Ground-state bootstrap of a tetrahedron of quartic oscillators

On the whole of ℝ⁴, with ħ = 1, H = ½(p_x² + p_y² + p_z² + p_w²) + V and
  V = (x² + y² + z² + w²) + 0.25(x⁴ + y⁴ + z⁴ + w⁴) + 0.5[(x² − w²)² + (x² − y²)² + (x² − z²)² + (y² − w²)² + (y² − z²)² + (z² − w²)²].
Bound the ground energy E₀ on both sides.

Bounds, including derived ones, are rounded outwards (lower ones down, upper ones up). Widths, growth factors and percentages come from the printed numbers, and keep two significant digits.

Expanded, V = 1.75x⁴ − x²y² − x²z² − x²w² + 1.75y⁴ − y²z² − y²w² + 1.75z⁴ − z²w² + 1.75w⁴ + x² + y² + z² + w². The ground state is invariant under w → −w, z → −z, y → −y, x → −x, (z, w) → (w, z), (y, z) → (z, y) and (x, y) → (y, x). The partial derivatives of V are
  V_x = 7x³ − 2xy² − 2xz² − 2xw² + 2x
  V_y = −2x²y + 7y³ − 2yz² − 2yw² + 2y
  V_z = −2x²z − 2y²z + 7z³ − 2zw² + 2z
  V_w = −2x²w − 2y²w − 2z²w + 7w³ + 2w
Stationarity, ⟨[H, O]⟩ = 0, gives
  O = xp_x: ⟨p_x²⟩ = 7⟨x⁴⟩ − 2⟨x²y²⟩ − 2⟨x²z²⟩ − 2⟨x²w²⟩ + 2⟨x²⟩
So E₀ = ⟨ε⟩, with ε = 5.25x⁴ − 3x²y² − 3x²z² − 3x²w² + 5.25y⁴ − 3y²z² − 3y²w² + 5.25z⁴ − 3z²w² + 5.25w⁴ + 2x² + 2y² + 2z² + 2w².

Every state has ⟨O†O⟩ ≥ 0, and the ground state also has ⟨O†[H, O]⟩ ≥ 0, as O cannot lower its energy. For O = ∂_x + W, with a polynomial W, these are ⟨P⟩ ≥ 0 and ⟨N⟩ ≥ 0, where
  P = xV_x + W² − W_x, N = ½V_xx − 2WV_x + 0.5|∇W|², and likewise in the other variables.

From below:
  O = ∂_x + 1.5x: P₁ = 7x⁴ − 2x²y² − 2x²z² − 2x²w² + 4.25x² − 1.5
  O = ∂_y + 1.5y: P₂ = −2x²y² + 7y⁴ − 2y²z² − 2y²w² + 4.25y² − 1.5
  O = ∂_z + 1.5z: P₃ = −2x²z² − 2y²z² + 7z⁴ − 2z²w² + 4.25z² − 1.5
  O = ∂_w + 1.5w: P₄ = −2x²w² − 2y²w² − 2z²w² + 7w⁴ + 4.25w² − 1.5
  ε − 0.5P₁ − 0.5P₂ − 0.5P₃ − 0.5P₄ = 1.75x⁴ − x²y² − x²z² − x²w² + 1.75y⁴ − y²z² − y²w² + 1.75z⁴ − z²w² + 1.75w⁴ − 0.125x² − 0.125y² − 0.125z² − 0.125w² + 3
This equals 2.9 + vᵀGv, where the positive pivots of G's Gaussian elimination show that it is a sum of squares:
  v = (w², z², y², x², 1), G = [1.75, −0.5, −0.5, −0.5, −0.0625; −0.5, 1.75, −0.5, −0.5, −0.0625; −0.5, −0.5, 1.75, −0.5, −0.0625; −0.5, −0.5, −0.5, 1.75, −0.0625; −0.0625, −0.0625, −0.0625, −0.0625, 0.1], pivots ≈ 1.8, 1.6, 1.4, 0.75, 0.038
Hence E₀ ≥ 2.9.

From above:
  O = ∂_x + 3.4x: N₅ = −47.6x⁴ + 13.6x²y² + 13.6x²z² + 13.6x²w² − 3.1x² − y² − z² − w² + 6.78
  O = ∂_y + 3.4y: N₆ = 13.6x²y² − 47.6y⁴ + 13.6y²z² + 13.6y²w² − x² − 3.1y² − z² − w² + 6.78
  O = ∂_z + 3.4z: N₇ = 13.6x²z² + 13.6y²z² − 47.6z⁴ + 13.6z²w² − x² − y² − 3.1z² − w² + 6.78
  O = ∂_w + 3.4w: N₈ = 13.6x²w² + 13.6y²w² + 13.6z²w² − 47.6w⁴ − x² − y² − z² − 3.1w² + 6.78
  −ε − 0.2N₅ − 0.2N₆ − 0.2N₇ − 0.2N₈ = 4.27x⁴ − 2.44x²y² − 2.44x²z² − 2.44x²w² + 4.27y⁴ − 2.44y²z² − 2.44y²w² + 4.27z⁴ − 2.44z²w² + 4.27w⁴ − 0.78x² − 0.78y² − 0.78z² − 0.78w² − 5.424
This equals −6.5 + vᵀGv:
  v = (w², z², y², x², 1), G = [4.27, −1.22, −1.22, −1.22, −0.39; −1.22, 4.27, −1.22, −1.22, −0.39; −1.22, −1.22, 4.27, −1.22, −0.39; −1.22, −1.22, −1.22, 4.27, −0.39; −0.39, −0.39, −0.39, −0.39, 1.076], pivots ≈ 4.3, 3.9, 3.3, 1.8, 0.079
Hence E₀ ≤ 6.5.

Give weight 1 to x, y, z and w and weight 2 to each momentum. Both conditions, for all O up to a total weight, and stationarity, for products of two such O, form a semidefinite program in the moments. Its least and greatest ⟨H⟩ bound E₀, and its duals are checked exactly. The width between the bounds is relative to the zero-point energy, E₀ − min V ≈ 3.82.

constraints | free moments | lower | upper | width | seconds
⟨V⟩ with position moments only | 3 | 0 | none | — | 0.06
weight 2, without ⟨O†[H, O]⟩ ≥ 0 | 3 | 2.94 | none | — | 0.2
weight 2 (19 operators) | 3 | 2.94 | 6.43 | 0.91 | 0.1
weight 3 (55 operators) | 7 | 3.8115 | 3.918 | 0.028 | 0.8
weight 4 (140 operators) | 14 | 3.82038 | 3.8224 | 5.3×10⁻⁴ | 2
weight 5 (316 operators) | 25 | 3.8204982 | 3.8205086 | 2.7×10⁻⁶ | 5
weight 6 (660 operators) | 44 | 3.82050105 | 3.82050113 | 2.1×10⁻⁸ | 15

Trial states give E₀ ≤ 3.8257 (Hartree product) and E₀ ≤ 3.82050174 (15 oscillator states a variable). The bootstrap's upper bound passes the first at weight 4.

With constraints left out at weight 4, each bound's distance from the opposite end of the best interval, [3.82050105, 3.82050113], grows by the factor in brackets:

restriction | lower | upper
no O above weight 2 mixes variables | 3.762 (×480) | 3.98 (×84)
no O above weight 2 mixes three variables | 3.82038 (×1.0) | 3.8228 (×1.2)
⟨O†O⟩ only without momenta | 3.02 (×6600) | 4.08 (×140)
⟨O†[H, O]⟩ ≥ 0 only to weight 3, stationarity kept | 3.8115 (×74) | 3.918 (×51)
⟨O†O⟩ only to weight 3 | 3.8116 (×73) | 3.854 (×18)

The same constraints bound other means. The further columns are uncertified.

mean of | certified at weight 4 | a loose optimum at weight 2, without ⟨O†[H, O]⟩ ≥ 0 | Hartree product state
x² | [0.22694, 0.22762] | 0.33 | 0.23
x²y² | [0.05328, 0.05372] | 0.11 | 0.051
x⁴ | [0.14110, 0.14136] | 0.11 | 0.14
p_x² | [1.12173, 1.12271] | 0.76 | 1.12

O = x − 0.1x³ + 0.04xy² + 0.04xz² + 0.04xw² has zero mean, ⟨O[H, O]⟩ ≤ 0.4647 and ⟨O²⟩ ≥ 0.2123, so E₁ − E₀ ≤ 2.189 (diagonalization gives 2.181). The variance of x is at least 0.226, so the dipole sum rule makes its polarizability at least 4 × 0.226² ≥ 0.204. A Gaussian with variances 0.22, 0.22, 0.22 and 0.22 gives E₀ ≤ 3.8788, above the best upper bound by 1.5% of the zero-point energy.